Counting the bound states of a soft-core van der Waals well

In the continuum in three dimensions, H = −∇² + V(r) (ħ = 1, mass ½), with V(r) = −50/(1 + r⁶). For E = 0, −20 and −30, limit the number N(ℓ) of levels below E with angular momentum ℓ, and the total Σ(2ℓ + 1)N(ℓ).

Limits and their constants are rounded outwards to the digits shown (lower ones down, upper ones up), before being turned into whole counts. The tables' limits and the percentages come from the printed numbers.

In t = ln r, N(ℓ) counts the levels of −d²/dt² − q below −λ², where λ = ℓ + ½ and q = r²(E − V). At E = 0, q = 50r²/(1 + r⁶), which peaks at r ≈ 0.89. As q ≤ 26.46 ≤ 5.5², only ℓ ≤ 4 can count (Hardy). Each nodal interval needs its own share of ∫q₊^p dt, where q₊ = max(q, 0) (Bargmann for p = 1, otherwise Glaser–Martin–Grosse–Thirring):
∫q₊ dt ≈ 30.230, times 1/2, gives N ≤ 15.12/λ
∫q₊² dt ≈ 503.83, times 3/16, gives N ≤ 94.47/λ³
∫q₊⁴ dt ≈ 233260, times 945/8192, gives N ≤ 26910/λ⁷
∫√q₊ dt ≈ 9.9149, times 2/π, gives N ≤ 6.32, as V is monotonic (Calogero–Cohn)
Solvable wells in t, with y ∝ r^b, give both limits. Pöschl and Teller's c + Ay/(1 + y)² has ⌈(√(A + b²/4) − 2√(λ² − c))/b − ½⌉ levels. A negative count means none. Interval arithmetic proves:
(a) Aimed at ℓ = 3, y = (r/0.87)⁴ allows q ≥ −0.93 + 108y/(1 + y)², so N ≥ ⌈2.145 − √(λ² + 0.93)/2⌉.
(b) Aimed at ℓ = 0, y = (r/0.84)⁴ allows q ≥ −0.04 + 100y/(1 + y)², so N ≥ ⌈2.049 − √(λ² + 0.04)/2⌉.
(c) Aimed at ℓ = 3, y = (r/0.87)⁴ allows q ≤ 4.68 + 88y/(1 + y)², so N ≤ ⌈1.898 − √(λ² − 4.68)/2⌉ for λ² > 4.68.
(d) Aimed at ℓ = 0, y = (r/0.74)³ allows q ≤ 0.21 + 124y/(1 + y)², so N ≤ ⌈3.246 − 2√(λ² − 0.21)/3⌉.
The table has the three integral limits that depend on λ, which are to be rounded down, and the lettered ones, which are to be rounded up. Then come the range that all the limits prove, Calogero and Cohn's included, and the true N from a validated node count.
ℓ | p=1 | p=2 | p=4 | (a) | (b) | (c) | (d) | proved | N
0 | 30.3 | 756 | 3450000 | 1.60 | 1.77 | none | 3.12 | 2–4 | 3
1 | 10.1 | 27.992 | 1580 | 1.25 | 1.29 | none | 2.30 | 2–3 | 2
2 | 6.05 | 6.05 | 44.1 | 0.80 | 0.79 | 1.28 | 1.61 | 1–2 | 1
3 | 4.32 | 2.21 | 4.19 | 0.32 | 0.29 | 0.53 | 0.94 | 1 | 1
4 | 3.36 | 1.04 | 0.73 | −0.16 | −0.21 | −0.07 | 0.27 | 0 | 0
The total, 21, is bracketed by 2 + 6 + 5 + 7 = 20 and 4 + 9 + 10 + 7 = 30. For ℓ ≤ 4, Bargmann alone allows 145, and all the integrals 68. Numerically, as λ rises from ½, N drops at λ ≈ 0.94972, 2.49408 and 4.27356. These have Σλ ≈ 7.71736 and Σλ³ ≈ 94.42025, which are 51% and 99.9% of their Lieb–Thirring limits, 15.12 and 94.47.

At E = −20, q = 50r²/(1 + r⁶) − 20r², which peaks at r ≈ 0.77 and vanishes at 1.07. As q ≤ 12.68 ≤ 4.5², only ℓ ≤ 3 can count. The integrals are about 11.067, 91.026, 9860.0 and 5.0547, so N ≤ 5.534/λ, 17.07/λ³, 1138/λ⁷ and 3.22.
Morse's c + A(2y − y²) has ⌈(√A − √(λ² − c))/|b| − ½⌉ levels.
(a) Aimed at ℓ = 0, y = (r/0.74)² allows q ≥ −0.09 + 9.1(2y − y²), so N ≥ ⌈1.008 − √(λ² + 0.09)/2⌉.
(b) Aimed at ℓ = 2, y = (r/0.72)⁶ allows q ≤ 3.92 + 40y/(1 + y)², so N ≤ ⌈2/3 − √(λ² − 3.92)/3⌉ for λ² > 3.92.
(c) Aimed at ℓ = 0, y = (r/0.64)³ allows q ≤ 0.12 + 56y/(1 + y)², so N ≤ ⌈2.045 − 2√(λ² − 0.12)/3⌉.
ℓ | p=1 | p=2 | p=4 | (a) | (b) | (c) | proved | N
0 | 11.1 | 137 | 146000 | 0.71 | none | 1.81 | 1–2 | 1
1 | 3.69 | 5.06 | 66.7 | 0.24 | none | 1.08 | 1–2 | 1
2 | 2.22 | 1.10 | 1.87 | −0.26 | 0.16 | 0.40 | 0–1 | 0
3 | 1.59 | 0.40 | 0.18 | −0.75 | −0.29 | −0.27 | 0 | 0
The total, 4, is bracketed by 1 + 3 = 4 and 2 + 6 + 5 = 13.

At E = −30, q = 50r²/(1 + r⁶) − 30r², which peaks at r ≈ 0.70 and vanishes at 0.935. As q ≤ 7.23 ≤ 3.5², only ℓ ≤ 2 can count. The integrals are about 6.0517, 28.131, 984.59 and 3.7011, so N ≤ 3.026/λ, 5.275/λ³, 113.6/λ⁷ and 2.36.
(a) Aimed at ℓ = 0, y = (r/0.7)^(5/2) allows q ≥ 7(2y − y²), so N ≥ ⌈0.558 − 2λ/5⌉.
(b) Aimed at ℓ = 2, y = r/0.7 allows q ≤ 0.03 + 7.2(2y − y²), so N ≤ ⌈2.184 − √(λ² − 0.03)⌉.
(c) Aimed at ℓ = 0, y = (r/0.63)³ allows q ≤ 0.11 + 29.6y/(1 + y)², so N ≤ ⌈1.382 − 2√(λ² − 0.11)/3⌉.
ℓ | p=1 | p=2 | p=4 | (a) | (b) | (c) | proved | N
0 | 6.06 | 42.2 | 14600 | 0.35 | 1.72 | 1.14 | 1–2 | 1
1 | 2.02 | 1.57 | 6.65 | −0.05 | 0.70 | 0.41 | 0–1 | 0
2 | 1.22 | 0.34 | 0.19 | −0.45 | −0.30 | −0.26 | 0 | 0
The total, 1, is bracketed by 1 and 2 + 3 = 5.